Lower bounds from spin-reflection positivity for an 11-site piece of the triangular lattice in the attractive Hubbard model

The sites, with one orbital each, lie on a triangular grid:

 1   2       3
   4   5   6   7
     8   9  10
          11

The 19 nearest-neighbour bonds are 1–2, 4–5–6–7, 8–9–10–11, 1–4, 2–4, 2–5, 3–6, 3–7, 4–8, 5–8, 5–9, 6–9, 6–10, 7–10 and 9–11. The Hamiltonian is H = −t Σ hᵢⱼ + U Σ nᵢ↑nᵢ↓, where hᵢⱼ = Σσ (c†ᵢσ cⱼσ + h.c.) hops along a bond. Here t = −1 and U = −4, so energies are in units of |t|.

E(N) is the lowest energy of this finite lattice model with N electrons. We certify E(8) and its even neighbours.

Bounds are rounded outwards (lower ones down, upper ones up), unless marked ≈. Differences and percentages come from the printed numbers, and errors marked < are rounded up.

Every multiplet of 8 electrons has a state with four of each spin. Its amplitudes form a 330×330 matrix W, indexed by the up and down occupations a and b. H acts as L(W) = TW + WT + D∘W, where T is the one-body operator for four spinless fermions, ∘ multiplies entries and D(a, b) = −4a·b. So D is minus a Gram matrix.

Replacing a Hermitian W by |W| can't raise that term and changes no other, so some lowest state has W₀ ⪰ 0 (Lieb). If W ≻ 0 and L(W) ⪰ eW, then E(8) tr(W₀W) = tr(W₀L(W)) ≥ e tr(W₀W). This matrix form of Barta's bound needs only 330×330 factorizations for 108,900 amplitudes. The one-electron levels are −2.110, −2, −1.615, −1.294, −0.792, −0.573, −0.237, 0.751, 1.384, 2.636 and 3.850. W = 1 has L(W) = 2T − 16, so the lowest four give e ≈ 2×(−7.019) − 16 = −30.038. The best determinant found gives −22.20109 and a converged Lanczos vector −23.31005. Errors below are measured from the latter, as shares of the correlation energy between the two, 1.10896.

The matrix exp(−βT) is a number-projected BCS state, and multiplying its entries by exp(−gD), a Gutzwiller factor, keeps it positive. With tr W² = 1 and δ = 10⁻⁷ added to the diagonal, the largest e and the Rayleigh quotient bracket E(8) (a dash is below −100):

β | g = 0 | g = 0.05 | g = 0.1 | g = 0.2 | g = 0.3
0.3 | [−25.0, −22.0] | [−25.6, −21.6] | [−26.1, −21.1] | [−27.1, −19.8] | [−27.9, −18.7]
0.5 | [−61, −22.53] | [−24.6, −22.59] | [−24.8, −22.33] | [−26.0, −21.2] | [−27.0, −19.9]
0.7 | [–, −22.36] | [−36, −22.78] | [−24.16, −22.80] | [−25.2, −21.9] | [−26.3, −20.6]
1.5 | [–, −21.4] | [−61, −22.40] | [−32.3, −22.91] | [−25.4, −22.79] | [−25.4, −21.6]
3 | [–, −20.8] | [−73, −21.8] | [−42, −22.50] | [−35, −22.78] | [−32.2, −21.9]
10 | [–, −20.5] | [–, −21.5] | [–, −22.2] | [−76, −22.63] | [−64, −21.9]

The best lower bound here, at β = 0.7 and g = 0.1, errs by 77%, and the best upper bound, at β = 1.5 and g = 0.1, by 36%. The latter state's own lower bound is worse than that of W = 1. Lanczos vectors grown from W = 1 needn't be positive, so δ is tuned for their lower bounds.

steps | least eigenvalue of W | δ | E(8) ≥ | error | E(8) ≤ | error
4 | −0.02 | 0.1 | −26.17 | 258% | −22.350 | 87%
8 | −0.006 | 0.03 | −24.57 | 114% | −23.083 | 20%
12 | −0.002 | 0.03 | −26.07 | 249% | −23.273 | 3.3%
16 | −4×10⁻⁴ | 0.003 | −24.20 | 80% | −23.3051 | 0.45%
24 | 4×10⁻⁵ | 3×10⁻⁴ | −23.54 | 21% | −23.30992 | 0.012%
32 | 9×10⁻⁵ | 10⁻⁴ | −23.338 | 2.5% | −23.31005 | <0.0010%

After 110 Lanczos steps, W's eigenvalues begin 0.730, 0.283, 0.259, 0.226 and 0.195. With δ = 10⁻⁹ it proves −23.31006 ≤ E(8) ≤ −23.31005, in 0.8 s. Other sectors go the same way.

N | size of W | free electrons | E(N) ≥ | E(N) ≤ | E(N) − E(N − 2)
2 | 11 | −4.220 | −6.1991 | −6.1990 | –
4 | 55 | −8.220 | −12.2212 | −12.2211 | [−6.0222, −6.0220]
6 | 165 | −11.450 | −17.8639 | −17.8638 | [−5.6428, −5.6426]
8 | 330 | −14.038 | −23.3101 | −23.3100 | [−5.4463, −5.4461]
10 | 462 | −15.622 | −28.2602 | −28.2601 | [−4.9502, −4.9500]
12 | 462 | −16.768 | −32.9325 | −32.9324 | [−4.6724, −4.6722]

So at N = 8 the next pair costs 0.4959 to 0.4963 more than the last, against 1.004 for free electrons.